Young-diagram inequalities for an SU(4) strip with three sites, three triangles and two squares per cell

For each n ∈ ℤ, the sites aₙ, bₙ and cₙ have four states (colours), P swaps two sites, and

H = Σₙ [P(aₙ, bₙ) + P(aₙ, cₙ) + P(cₙ, aₙ₊₁) + P(aₙ, bₙ₊₁) + P(bₙ, aₙ₊₁) + P(bₙ, bₙ₊₁) + P(cₙ, cₙ₊₁)].

Bound the ground-state energy per cell, e, in exact rationals.

Bounds are rounded outwards (lower ones down, upper ones up), but values after ≈ are rounded to the nearest. The gap and percentages come from the printed bounds.

Averaged over n, let x = ⟨P(aₙ, bₙ)⟩, y = ⟨P(aₙ, cₙ) + P(cₙ, aₙ₊₁)⟩/2, z = ⟨P(aₙ, bₙ₊₁) + P(bₙ, aₙ₊₁)⟩/2, u = ⟨P(bₙ, bₙ₊₁)⟩ and v = ⟨P(cₙ, cₙ₊₁)⟩, so that e = x + 2y + 2z + u + v. A block here is two groups of sites, with one coupling inside each and one between them. The sum P(A) of all swaps in a group equals Σ(column − row) over the boxes of its Young diagram, which has at most four rows and is written by row lengths. The swaps across are P(A; B) = P(A ∪ B) − P(A) − P(B), and α⊗β → γ gives the diagrams of A, B and A ∪ B. A block's lowest level, averaged over its images under the lattice's symmetries, is a linear inequality on the means, and a linear program combines these.

Single bonds give x ≥ −1, y ≥ −1, z ≥ −1, u ≥ −1 and v ≥ −1, so e ≥ −1 − 2 − 2 − 1 − 1 = −7. Such blocks of three or four gain nothing in x, y, z, u and v alone.

Blocks of five sites:
- P(b₁, c₁, b₂; a₁, a₂) is least for [21]⊗[11] → [2111], at −5 − 0 + 1 = −4, so x + y + z ≥ −2 (the last optimum had −3).
- P(c₁, a₂, a₃, c₃; c₂) is least for [211]⊗[1] → [2111], at −5 + 2 = −3, so y + v ≥ −3/2 (was −2).
- P(a₁, b₁, a₃, b₃; b₂) is least for [211]⊗[1] → [2111], at −5 + 2 = −3, so z + u ≥ −3/2 (was −2).
Then e = (x + y + z) + (y + v) + (z + u) ≥ −2 − 3/2 − 3/2 = −5. An optimal point is x = −3/4, y = −1/2, z = −3/4, u = −3/4, v = −1.

Blocks of six sites:
- P(b₁, c₁, b₂, c₂, b₃; a₂) is least for [221]⊗[1] → [2211], at −5 + 2 = −3, tied with [311]⊗[1] → [3111], so x + 2y + 2z ≥ −3 (was −13/4).
- P(a₁, b₁, a₂, a₃, b₃; b₂) is least for [221]⊗[1] → [2211], at −5 + 2 = −3, tied with [311]⊗[1] → [3111], so x + 2z + 2u ≥ −3 (was −15/4).
Then e = (1/2)(x + 2y + 2z) + (1/2)(x + 2z + 2u) + (y + v) ≥ −3/2 − 3/2 − 3/2 = −9/2 = −4.5. An optimal point is x = −18/25, y = −9/10, z = −6/25, u = −9/10, v = −3/5.

Bring in the uncoupled p = ⟨P(aₙ, aₙ₊₁)⟩, q = ⟨P(aₙ, cₙ₊₁) + P(cₙ, aₙ₊₂)⟩/2, r = ⟨P(cₙ, cₙ₊₂)⟩ and t = ⟨P(aₙ, cₙ₊₂) + P(cₙ, aₙ₊₃)⟩/2, which must cancel in the end:
- P(b₁, c₁, b₂, c₂; a₁, a₂) is least for [211]⊗[2] → [2211], at −5 + 2 − 1 = −4, tied with [22]⊗[11] → [2211], [22]⊗[2] → [222] and [31]⊗[11] → [3111], so 2x + 3y + 2z + q ≥ −4.
- 4P(c₁, a₂, a₃, c₃; c₂) − P(c₁, a₂, a₃, c₃) is least for [211]⊗[1] → [2111], at 4(−5 + 2) − (−2) = −10, tied with [31]⊗[1] → [311] and [4]⊗[1] → [41], so 6y + 8v − p − 2q − r ≥ −10.
- 2P(c₁, c₂, a₃, c₃; a₂, a₄) + 3P(c₁, c₂, a₃, c₃) is least for [1111]⊗[11] → [2211], at 2(−5 + 6 + 1) + 3×(−6) = −14, tied with [1111]⊗[2] → [3111] and [211]⊗[2] → [2211], so 12y + 6v + 4p + 7q + 3r + 2t ≥ −14.
- P(c₁, a₂, a₃, a₄; c₂, c₃) is least for [211]⊗[2] → [2211], at −5 + 2 − 1 = −4, tied with [22]⊗[11] → [2211], [22]⊗[2] → [222] and [31]⊗[11] → [3111], so 4y + v + 2q + r ≥ −4.
- 3P(c₁, c₂, a₄; c₃) − P(c₁, c₂, a₄) is least for [111]⊗[1] → [1111], at 3(−6 + 3) − (−3) = −6, tied with [21]⊗[1] → [211] and [3]⊗[1] → [31], so 3y + 2v − q + 3r − t ≥ −6.
- 3P(c₁, a₃, a₄; c₃) − P(c₁, a₃, a₄) is least for [111]⊗[1] → [1111], at 3(−6 + 3) − (−3) = −6, tied with [21]⊗[1] → [211] and [3]⊗[1] → [31], so 6y − p − q + 3r − t ≥ −6.
- P(a₁, b₁, a₃, b₃; a₂, b₂) is least for [211]⊗[2] → [2211], at −5 + 2 − 1 = −4, tied with [22]⊗[11] → [2211], [22]⊗[2] → [222] and [31]⊗[11] → [3111], so 2z + u + p ≥ −2.
Then e = (73/198)(x + 2y + 2z) + (26/297)(2x + 3y + 2z + q) + (271/594)(x + 2z + 2u) + (1/9)(6y + 8v − p − 2q − r) + (2/297)(12y + 6v + 4p + 7q + 3r + 2t) + (5/99)(4y + v + 2q + r) + (1/99)(3y + 2v − q + 3r − t) + (1/297)(6y − p − q + 3r − t) + (26/297)(2z + u + p) ≥ −73/66 − 104/297 − 271/198 − 10/9 − 28/297 − 20/99 − 2/33 − 2/99 − 52/297 = −1333/297 ≈ −4.4882. An optimal point is x = −13/33, y = −16/27, z = −211/297, u = −16/27, v = −266/297, p = 4/297, q = −4/297, r = −70/99, t = 32/99.

All two-group blocks of up to six among nine consecutive sites (ordered a₁, b₁, c₁, a₂, …), with 16 unknowns, give e ≥ −4.4805 from 14 inequalities, a separate certificate that is not printed. The uncoupled p, q, r and t were picked with hindsight, by trying subsets of the means in this program's certificate.

From above, take products of antisymmetrized blocks. A swap is −1 inside one, and between blocks its mean is the chance of equal colours. Periods of 1, 2, 3 and 4 cells were searched.
- Single sites, repeated every two cells: give colour 1 to a₁, a₂, colour 2 to b₁, c₁ and colour 3 to b₂, c₂. Then x = 0, y = 0, z = 0, u = 0 and v = 0, so e ≤ 0.
- Pairs, repeated every four cells: antisymmetrize a₁b₁ in colours {1, 2}, c₁a₂ in colours {3, 4}, b₂a₃ in colours {3, 4}, c₂c₃ in colours {1, 2}, b₃b₄ in colours {1, 2} and a₄c₄ in colours {3, 4}. Then x = (−1 + 1/2 + 2×0)/4 = −1/8, y = (−2×1 + 6×0)/8 = −1/4, z = (6×0 − 1 + 1/2)/8 = −1/16, u = (2×0 − 1 + 1/2)/4 = −1/8 and v = (2×0 − 1 + 1/2)/4 = −1/8, so e ≤ −1.
- Up to four sites, repeated every four cells: antisymmetrize a₁b₁a₂b₂ in a singlet, c₁c₂a₃c₃ in a singlet and b₃a₄b₄c₄ in a singlet. Then x = (−3×1 + 1/4)/4 = −11/16, y = (5×1/4 − 3×1)/8 = −7/32, z = (−3×1 + 5×1/4)/8 = −7/32, u = (−2×1 + 2×1/4)/4 = −3/8 and v = (−2×1 + 2×1/4)/4 = −3/8, so e ≤ −37/16 = −2.3125.

Numerically, weighted clusters of 8 sites certify e ≥ −4.330 (0.6 s for the best cluster tried), and a matrix-product state of bond dimension 32 certifies e ≤ −3.115 (32 s). The gap between the rational bounds −4.4805 (from all two-group blocks) and −37/16 is 2.17, about 45% of the best upper bound's depth below the infinite-temperature energy of 1.75.

The matrix-product state has x = −0.390, y = −0.578, z = −0.295, u = −0.497, v = −0.483, p = 0.139, q = 0.220, r = 0.186 and t = 0.241 (uncertified).

With coupling J on the v bonds, e = x + 2y + 2z + u + Jv. Keep to coupled pairs. Other blocks then matter too:
- 2P(c₁, c₂; a₂) − P(c₁, c₂) is least for [11]⊗[1] → [111], at 2(−3 + 1) − (−1) = −3, tied with [2]⊗[1] → [21], so 4y − v ≥ −3.

J | optimal x, y, z, u, v | e ≥
0 to 1 | −18/25, −9/10, −6/25, −9/10, −3/5 | −39/10 − (3/5)J
1 to 4 | −1, −1/2, −1/2, −1/2, −1 | −7/2 − J